Is there a gap in a qutrit chain with the move 02 ↔ 11?

Each site of an infinite chain has the states |0⟩, |1⟩, |2⟩, and H = Σhᵢ, where hᵢ acts on 2 consecutive sites as P₁ + P₂, with orthogonal projectors on
P₁: 2|02⟩ − 3|11⟩
P₂: |10⟩
Bound Δ, the infimum of the positive spectrum over all finite defects and domain walls between zero-energy states.

All bounds are rounded outwards (lower ones down, upper ones up). The percentage width comes from the printed bounds.

The moves conserve the count N(1) + 2N(2). Up to period 3, the repeating patterns on which no term acts are 0, 2, 12, 012 and 122.

Upper bounds. H maps a finite defect in such patterns only to other shapes and positions of it, and any positive level among these is at least Δ. A search of thousands of defects for low levels gave these examples:
- …000 222… and …000 11 222… form a closed class, which stays in place. On it 13H = [[4,−6], [−6,9]]. Here there is 1 zero mode, and the next level is 1.
- …000 2 000… and …000 11 000… form a closed class, which stays in place. On it 13H = [[4,−6], [−6,22]]. Here the lowest level is (13 − 3√13)/13 ≤ 0.1680.
- …000 10 222…, …000 111 222… and …000 21 222… form a closed class, which stays in place. On it 13H = [[17,−6,0], [−6,18,−6], [0,−6,4]]. Here the lowest level is (13 − √133)/13 ≤ 0.112880.

On 3 sites, h₁+h₂ splits the strings on which it acts into connected classes:
002 011 (and 2 more with this spectrum): [[4,−6], [−6,9]]/13, eigenvalues 0, 1
010 (and 3 more with this spectrum): 1
020 110: [[4,−6], [−6,22]]/13, characteristic polynomial 13x² − 26x + 4, eigenvalues (13 − 3√13)/13, (13 + 3√13)/13
021 102 111: [[4,0,−6], [0,17,−6], [−6,−6,18]]/13, characteristic polynomial (x − 1)(169x² − 338x + 36), eigenvalues (13 − √133)/13, 1, (13 + √133)/13

Lower bounds. Let εₘ be the least nonzero level of m consecutive terms with open ends. Terms more than 1 apart commute, so their products are ≥ 0, and ‖h‖ ≤ 1. Squaring the block and adding its translates, as Knabe did, then gives Δ ≥ (mεₘ − 1)/(m − 1), which no length below makes positive. Gosset and Mozgunov's weights j(m + 1 − j) on the terms give (ε₇ − 1/12) at m = 7. More flexibly, a semidefinite program makes Σᵢⱼhᵢhⱼ/(m − |i − j|) − γΣhᵢ/m + Y⊗1 − 1⊗Y ≥ 0 on the block, where Y acts on the excited states of m − 1 terms, within each class of strings that they connect. Over all translates Y cancels and only distant products are missing, so H² ≥ γH and Δ ≥ γ.
m | largest matrix | εₘ ≥ | in the class of | Gosset–Mozgunov | unknowns in Y | γ | seconds
2 | 3 | 0.1128 | 021 | none | 2 | fails (≈ −0.74) | 0.02
3 | 5 | 0.1128 | 0021 | none | 16 | 0.112879 | 0.1
4 | 8 | 0.1128 | 00021 | none | – | not run | 0.03
5 | 13 | 0.1128 | 000021 | none | – | not run | 0.1
6 | 21 | 0.1128 | 0000021 | 0.00586 | – | not run | 0.2
7 | 34 | 0.1128 | 00000021 | 0.0294 | – | not run | 0.6

What mattered at m = 3. Each version of that inequality is limited by a worst block state (uncertified), whose products at distance 0, 1, … add up to about the best γ, in units of its energy. With Y = 0 it has 17, 50, 33% of its energy on successive terms (averaged over degenerate states), whereas Y forces equal shares.
version | % of its energy in the leading parts of h | products by distance | γ
Y = 0 | P₁: 80, P₂: 20 | 1.000, −1.331, ≈0 | none
no products beyond distance 1 | P₂: 52, P₁: 48 | 1.0000, −0.9020 | 0.0979
full | P₁: 80, P₂: 20 | 1.000, −0.887, ≈0 | 0.112879

So 0.112879 ≤ Δ ≤ 0.112880, a width of under 0.001% of the upper bound.